Stability against breakup of p p μ⁺ K⁻ μ⁻

Five point charges move in continuous three-dimensional space, with H = Σ pᵢ²/2mᵢ + Σᵢ<ⱼ qᵢqⱼ/rᵢⱼ and ħ = 1. Particles 1 to 5 are p, p, K⁻, μ⁺, μ⁻, with charges +1, +1, −1, +1, −1 and masses 8.88, 8.88, 4.672, 1, 1 in muon masses, so that energies are in muonic hartree. Only Coulomb forces act, and nothing decays. E is the bottom of the spectrum, at zero total momentum, with identical particles symmetric in space. Labels such as 13 name groups of particles. Is there a bound state, and by how much?

All bounds are rounded outwards (lower ones down, upper ones up). Percentages come from the printed numbers and, except the first trial function's, are rounded down.

By the HVZ theorem the continuum starts at the lowest breakup into two fragments. A trial energy proves binding only against lower bounds on those. A fragment with no attraction counts as 0, and a pair with attraction −g/r and ν = 1/mᵢ + 1/mⱼ has −g²/(2ν). Triples are bounded below by a verified local energy (Barta) or by their pairs, and quadruples by a splitting into triples. Upper bounds come from Gaussians or from their own breakups. Rounded outwards:
13 (p K⁻), 23: g = 1, ν = 1/8.88 + 1/4.672, energy [−1.530673, −1.530672]
15 (p μ⁻), 25: g = 1, ν = 1/8.88 + 1, energy [−0.449393, −0.449392]
34 (K⁻ μ⁺): g = 1, ν = 1/4.672 + 1, energy [−0.411848, −0.411847]
45 (μ⁺ μ⁻): g = 1, ν = 2, energy −0.25
123 (p p K⁻): [−1.629700, −1.618010], at least 5.7% below its pair 13
125 (p p μ⁻): [−0.495895, −0.494384], at least 10% below its pair 15
134 (p K⁻ μ⁺), 234: [−1.533640, −1.530672], not shown to be below its pair 13
135 (p K⁻ μ⁻), 235: [−1.533440, −1.530672], not shown to be below its pair 13
145 (p μ⁺ μ⁻), 245: [−0.450145, −0.449392], not shown to be below its pair 15
345 (K⁻ μ⁺ μ⁻): [−0.412580, −0.411847], not shown to be below its pair 34
1234 (p p K⁻ μ⁺): [−1.755871, −1.618010]
1235 (p p K⁻ μ⁻): [−2.335032, −2.074029]
1245 (p p μ⁺ μ⁻): [−0.599861, −0.494384]
1345 (p K⁻ μ⁺ μ⁻), 2345: [−1.796189, −1.780672]

The breakups, up to symmetry, are:
fragments | their charges | energy
1235 + 4 | 0, +1 | [−2.335032, −2.074029]
145 + 23 | +1, 0 | [−1.980818, −1.980064]
134 + 25 | +1, 0 | [−1.983033, −1.980064]
123 + 45 | +1, 0 | [−1.879700, −1.868010]
1345 + 2 | 0, +1 | [−1.796189, −1.780672]
1234 + 5 | +2, −1 | [−1.755871, −1.618010]
135 + 24 | −1, +2 | [−1.533440, −1.530672]
125 + 34 | +1, 0 | [−0.907743, −0.906231]
1245 + 3 | +2, −1 | [−0.599861, −0.494384]
345 + 12 | −1, +2 | [−0.412580, −0.411847]
124 + 35 | +3, −2 | 0
The lowest is 1235 + 4.

A first trial function is exp(−Σ aᵢⱼrᵢⱼ²), with a₁₃ = a₂₃ = 1.1, a₁₅ = a₂₅ = 0.10, a₃₄ = 0.0013, a₄₅ = 4.8×10⁻⁴ and the rest zero. Its kinetic energy is (3/2)Σaν ≈ (3/2)(2 × 1.1 × 0.3267 + 2 × 0.10 × 1.113 + 0.0013 × 1.214 + 4.8×10⁻⁴ × 2) ≈ 1.416. Each ⟨1/r⟩ is √(8/(πΩ)), where Ω is the pair's resistance in a network of conductances aᵢⱼ: Ω₁₂ = 1.667, Ω₁₃ = Ω₂₃ = 0.8711, Ω₁₄ = Ω₂₄ = 562.8, Ω₁₅ = Ω₂₅ = 5.408, Ω₃₄ = 562.2, Ω₃₅ = 5.444, Ω₄₅ = 564.7. The potential energy is 1.236 − 2 × 1.710 + 2 × 0.06727 − 2 × 0.6862 − 0.06730 + 0.6839 − 0.06715 ≈ −2.872. The total, about −1.456, is 38% short of −2.335032.

Sums of such Gaussians, symmetrized and with every aᵢⱼ locally optimized as a random search adds terms, under a growing cap on their widths, give in ball arithmetic the upper bounds U. Margins are relative, and rounded down.
Gaussians | U | margin below −2.335032 | below −2.074029 (no proof) | seconds
1 | −1.7233 | −26.2% | −17.0% | 0.2
4 | −1.9859 | −15.0% | −4.25% | 0.9
12 | −2.0574 | −11.9% | −0.802% | 2.8
35 | −2.072216 | −11.3% | −0.0875% | 5.7
100 | −2.073946 | −11.2% | −0.00401% | 13
300 | −2.074062 | −11.2% | 0.00159% | 52

The best U is 3.3×10⁻⁵ below the fragments' own upper bound, but two upper bounds prove nothing. Binding stays unproved until 1235 + 4 can be shown to lie above −2.074062. A separate splitting of H into triples gives E ≥ −2.6749, so the binding energy is at most 0.601.

In the last trial state (⟨1/r⟩ is rounded so as to raise the energy, and ⟨r⟩ is uncertified):
pairs | qᵢqⱼ | ⟨1/r⟩ | ⟨r⟩ | ⟨r⟩ of the pair alone
12 | +1 | 1.0583 | 1.21 | –
13, 23 | −1 | 2.1454 | 0.819 | 0.490
14, 24 | +1 | 0.0076178 | 167 | –
15, 25 | −1 | 0.80550 | 1.80 | 1.67
34 | −1 | 0.0076178 | 167 | 1.82
35 | +1 | 0.69567 | 1.94 | –
45 | −1 | 0.0076198 | 167 | 3.00